Temple and Schur bounds for Fe₄ as a three-armed star

All 4 sites are Fe³⁺ (s = 5/2). H = Σ J Sᵢ·Sⱼ over 3 bonds (model values, cm⁻¹):
J = 44 on 1–3
J = 30 on 1–2, 1–4
Bound E(S), the lowest energy of total spin S, and find the ground state's spin.

Bounds are rounded outwards (lower ones down, upper ones up), and the squared elements w and the terms of Schur's sum are rounded up. Errors and differences come from the printed numbers.

With S(…) summing spins, H is H₀ = 30 S₁·S(2,3,4) plus V = 14 S₁·S₃. If S(2,4) and S(2,3,4) have spins a and b, H₀ has Kambe's levels ε = −15 b(b+1) + 15 S(S+1) − 131.25. Also 14 S₁·S₃ ≥ −14×(5/2)×(5/2 + 1) = −122.5.

By Weyl, a sector's nth level is at least its nth ε − 122.5; ρ is this bound for n = 2. Its first Kambe state has ⟨H⟩ = η ≥ E, where each bond of V adds J × projection factors × the dot product of the groups it joins. V's squared elements w to other states follow from 6j symbols, and only nonzero ones are listed. Temple gives E ≥ η − Σw/(ρ − η) if η < ρ. The Schur complement gives E ≥ L if L < ρ and Σ w/(ε − 122.5 − L) ≤ η − L.

S = 5, 21 multiplets: (a, b) = (5, 15/2) at ε = −637.5, (4, 13/2) at −412.5, (5, 13/2) at −412.5, (3, 11/2) at −217.5, …
  η = −637.5 + 14×(1/3)×(−85/4) = −2210/3, between −736.667 and −736.666, and ρ = −535.
  To (5, 13/2) at −412.5: w = 14²×200/63 < 622.3
  Temple: E ≥ −736.667 − 622.3/201.666 ≥ −739.76.
  Schur: L = −739.71 works, as 622.3/204.71 ≤ 3.04 ≤ 3.043.

S = 4, 24 multiplets: (a, b) = (4, 13/2) at ε = −562.5, (5, 13/2) at −562.5, (3, 11/2) at −367.5, (4, 11/2) at −367.5, …
  η = −562.5 + 14×(5/13)×(−75/4) = −8625/13, between −663.462 and −663.461. The lowest ε is degenerate, so Weyl's E ≥ −685 stands.

Diagonalization certifies −738.98725 ≤ E(5) ≤ −738.98724. Errors from that upper end, relative to η − E ≈ −736.666 + 738.98724 = 2.32124, with Schur and Ritz keeping the lowest Kambe states exactly:
  Weyl: ≥ −760 (905%)
  Temple: ≥ −739.76 (33%)
  1 state: ≥ −739.71 (31%), ≤ −736.666 (100%)
  3 states: ≥ −738.9958 (0.37%), ≤ −738.952 (1.5%)
  6 states: ≥ −738.98732 (<0.01%), ≤ −738.98689 (0.015%)
Second-order perturbation theory, −736.666 − 622.3/225 ≈ −739.43, is too low by 19% of η − E.

For other spins Weyl gives E(3) ≥ −610 from (3, 11/2), E(6) ≥ −580 from (5, 15/2), E(2) ≥ −535 from (2, 9/2), and no less for the rest. So S = 5 is lowest, by between −685 + 738.98724 = 53.98724 and −663.461 + 738.98725 = 75.52625 cm⁻¹.